LiB⁷⁺ at a bond length of 1.5, 4dπ state: a lower bound for an excited state, by cutting at its nodes

An electron moves around two fixed nuclei on the z axis: A, of charge 5, at z = −0.75, and B, of charge 3, at z = 0.75. The boron nucleus is A, not B. The electron's distances are a from A and b from B. In atomic units, without the constant Coulomb energy between A and B,
  H = −∇²/2 + V, with V = −5/a − 3/b.
Use the prolate spheroidal coordinates λ = 2(a + b)/3 and μ = 2(a − b)/3, and let p = λ² − μ², so that λ ≥ 1, −1 ≤ μ ≤ 1 and V = 8μ/(3p) − 32λ/(3p). The eigenfunctions with angular momentum 1 about the axis can be taken to be (x + iy) times a function of λ times a function of μ. E is the energy of the one with one node in λ and one node in μ, named here by its united-atom limit. Numerically, E ≈ −1.96402 (computed). The task is to prove E ≥ −1.965 without a basis set.

With the factor x + iy taken out, 1.125p(H + 1.965) acts as the sum of
  L = −(λ² − 1)∂²/∂λ² − 4λ∂/∂λ + 2.210625λ² − 12λ and
  M = −(1 − μ²)∂²/∂μ² + 4μ∂/∂μ + 3μ − 2.210625μ².
Let F be L's eigenvalue with one node, and G be M's with one node. If −1.965 is replaced by a higher energy, F + G falls, because p > 0, and it vanishes at E. So the claim is that F + G ≥ 0. Numerically F ≈ −3.20945 and G ≈ 3.21691, so the two lower bounds can afford to lose 0.00746 between them.

To bound an eigenvalue with n nodes, cut the range at any n points. Vanishing there is n conditions, so by the min–max principle the eigenvalue is at least the lowest of the pieces' own lowest eigenvalues, for functions that vanish at the cuts. Nothing is lost if the cuts are at the true nodes. By Barta's inequality, a piece's lowest eigenvalue is at least the infimum of w = Lφ/φ, or Mφ/φ, for any smooth φ that is positive inside it. Take φ to be exp(−S) times a factor that vanishes at the cuts, with separate coefficients in S on each piece. Each round works on one variable, and first tries moving its cuts, if any are free to move. If there are none, or that wins back too little of the loss, it adds a term instead. The terms to try are drawn at random from a short list, with some constants sized from the computed mean of λ on its outermost piece. They are judged by the total over the pieces, since moving the cuts can share out a gain. Optimized values are only computed. The losses come from the printed numbers, as does the final percentage, which is rounded up.

A hydrogen-like 4d orbital with this energy has its radial node at r ≈ 1.513. At that distance from the axis in the midplane, λ = √(1 + 16r²/9), so first cut at λ = 2.3.
On 1 ≤ λ ≤ 2.3, with φ = (2.3 − λ) exp(−αλ),
  w = −α²(λ² − 1) + (4α − 12)λ + 2.210625λ² − 2α(λ² − 1)/(2.3 − λ) + 4λ/(2.3 − λ).
The best choice is α ≈ 0.920, for which inf w ≈ −3.95.
On λ ≥ 2.3, with φ = (λ − 2.3) exp(−αλ),
  w = −α²(λ² − 1) + (4α − 12)λ + 2.210625λ² + 2α(λ² − 1)/(λ − 2.3) − 4λ/(λ − 2.3).
The best choice is α ≈ 1.23, for which inf w ≈ −3.41.

First cut μ at the node of the united atom's spherical harmonic, μ = 0.
On −1 ≤ μ ≤ 0, with φ = −μ exp(−αμ),
  w = 2α(1 − μ²)/μ + 4 − α²(1 − μ²) + (3 − 4α)μ − 2.210625μ².
The best choice is α ≈ 0.000, for which inf w ≈ −1.2.
On 0 ≤ μ ≤ 1, with φ = μ exp(−αμ),
  w = 2α(1 − μ²)/μ + 4 − α²(1 − μ²) + (3 − 4α)μ − 2.210625μ².
The best choice is α ≈ 0.024, for which inf w ≈ 4.7.

Round 1. The bounds lose 0.74 on F and 4.4 on G, so work on G. The lowest piece is −1 ≤ μ ≤ 0. A piece's level rises as it shrinks, so adjust the cut numerically, towards equal bounds. Rounded, the new cut is at μ = −0.24, and inf w on the pieces is 2.09 and 1.98.

Round 2. The bounds lose 0.74 on F and 1.2 on G, so work on G. An attempt to move the cut gains little. The piece whose bound is furthest below its own computed level is −0.24 ≤ μ ≤ 1, where the best S is about 0.51μ, for which w is 3.9, 4.0, 3.7, 3.0 and 2.4 at μ = −0.2, 0.1, 0.4, 0.7 and 0.9. Try another term in S:
  term | inf w on each piece
  ln(1 + μ²) | 2.810, 3.116
  μ³ | 2.857, 3.080
  ln(2 − μ) | 2.927, 3.286
  μ⁴ | 2.796, 2.997
  1/(2 − μ) | 2.918, 3.222
Keep ln(2 − μ), which has the highest total, so that S = αμ + β ln(2 − μ).

Round 3. The bounds lose 0.74 on F and 0.29 on G, so work on F. The lowest piece is 1 ≤ λ ≤ 2.3. A piece's level rises as it shrinks, so adjust the cut numerically, towards equal bounds. Rounded, the new cut is at λ = 2.26, and inf w on the pieces is −3.69 and −3.72.

Round 4. The bounds lose 0.51 on F and 0.29 on G, so work on F. An attempt to move the cut gains little. The piece whose bound is furthest below its own computed level is λ ≥ 2.26, where the best S is about 1.24λ, for which w is 4.27, −2.93, −3.46, 6.48 and 67.09 at λ = 2.4, 3, 4.3, 7.4 and 13.7. Try another term in S:
  term | inf w on each piece
  1/(1 + λ) | −3.395, −3.047
  ln(λ) | −3.410, −2.980
  1/λ | −3.463, −3.185
  ln(1 + λ) | −3.395, −3.054
  λ² | −3.459, −3.724
On the unbounded piece, λ² or λ³ would send w to −∞, so neither is ever used there, and the last entry in such a row is just the old bound.
Keep ln(λ), which has the highest total, so that S = αλ + β ln(λ).

Round 5. The bounds lose 0.20 on F and 0.29 on G, so work on G. The lowest piece is −1 ≤ μ ≤ −0.24. A piece's level rises as it shrinks, so adjust the cut numerically, towards equal bounds. Rounded, the new cut is at μ = −0.26, and inf w on the pieces is 3.145 and 3.154.

Round 6. The bounds lose 0.20 on F and 0.072 on G, so work on F. The lowest piece is 1 ≤ λ ≤ 2.26. A piece's level rises as it shrinks, so adjust the cut numerically, towards equal bounds. Rounded, the new cut is at λ = 2.236, and inf w on the pieces is −3.257 and −3.251.

Round 7. The bounds lose 0.048 on F and 0.072 on G, so work on G. An attempt to move the cut gains little. The piece whose bound is furthest below its own computed level is −0.26 ≤ μ ≤ 1, where the best S is about 0.9737μ + 0.94 ln(2 − μ), for which w is 3.428, 3.347, 3.202, 3.154 and 3.473 at μ = −0.2, 0.1, 0.4, 0.6 and 0.9. Try another term in S:
  term | inf w on each piece
  1/(2 − μ) | 3.152, 3.227
  μ² | 3.152, 3.244
  ln(1 + μ²) | 3.152, 3.238
  ln(2 + μ) | 3.151, 3.237
Keep μ², which has the highest total, so that S = αμ + β ln(2 − μ) + γμ².

Round 8. The bounds lose 0.048 on F and 0.065 on G, so work on G. The lowest piece is −1 ≤ μ ≤ −0.26. A piece's level rises as it shrinks, so adjust the cut numerically, towards equal bounds. Rounded, the new cut is at μ = −0.2655, and inf w on the pieces is 3.21491 and 3.21491.

Round 9. The bounds lose 0.048 on F and 0.0020 on G, so work on F. An attempt to move the cut gains little. The piece whose bound is furthest below its own computed level is λ ≥ 2.236, where the best S is about 1.4383λ − 0.716 ln(λ), for which w is −3.068, −3.169, −3.242, −1.887 and 8.892 at λ = 2.3, 3, 4.3, 7.4 and 13.7. Try another term in S:
  term | inf w on each piece
  1/(5 + λ) | −3.2284, −3.1888
  λ² | −3.2323, −3.2511
  1/λ | −3.2256, −3.1887
  λ³ | −3.2356, −3.2511
Keep 1/λ, which has the highest total, so that S = αλ + β ln(λ) + γ/λ.

Round 10. The bounds lose 0.016 on F and 0.0020 on G, so work on F. The lowest piece is 1 ≤ λ ≤ 2.236. A piece's level rises as it shrinks, so adjust the cut numerically, towards equal bounds. Rounded, the new cut is at λ = 2.2337, and inf w on the pieces is −3.21069 and −3.21063.

The bounds are now about −3.21069 and 3.21491, whose sum is safely positive. So it is enough to prove F ≥ −3.213 and G ≥ 3.213. On each piece, try subsets of the terms, and keep the fewest that leave room for rounding. Round their coefficients one at a time, optimizing the rest again. With these rounded coefficients, each piece's inequality is one for a polynomial on an interval, and is proved by Bernstein subdivision:
  1 ≤ λ ≤ 2.2337: φ = (2.2337 − λ) exp(−S) with S = 1.446λ − 0.83 ln(λ) − 0.22/λ gives w ≥ −3.213
  λ ≥ 2.2337: φ = (λ − 2.2337) exp(−S) with S = 1.4827λ − 0.986 ln(λ) − 0.4/λ gives w ≥ −3.213
  −1 ≤ μ ≤ −0.2655: φ = (−0.2655 − μ) exp(−S) with S = 0.8915μ + 0.8 ln(2 − μ) − 0.06μ² gives w ≥ 3.213
  −0.2655 ≤ μ ≤ 1: φ = (0.2655 + μ) exp(−S) with S = 0.547μ + 0.09 ln(2 − μ) − 0.14μ² gives w ≥ 3.213
Hence F + G ≥ 0, and E ≥ −1.965, which is within 0.050% of the computed E.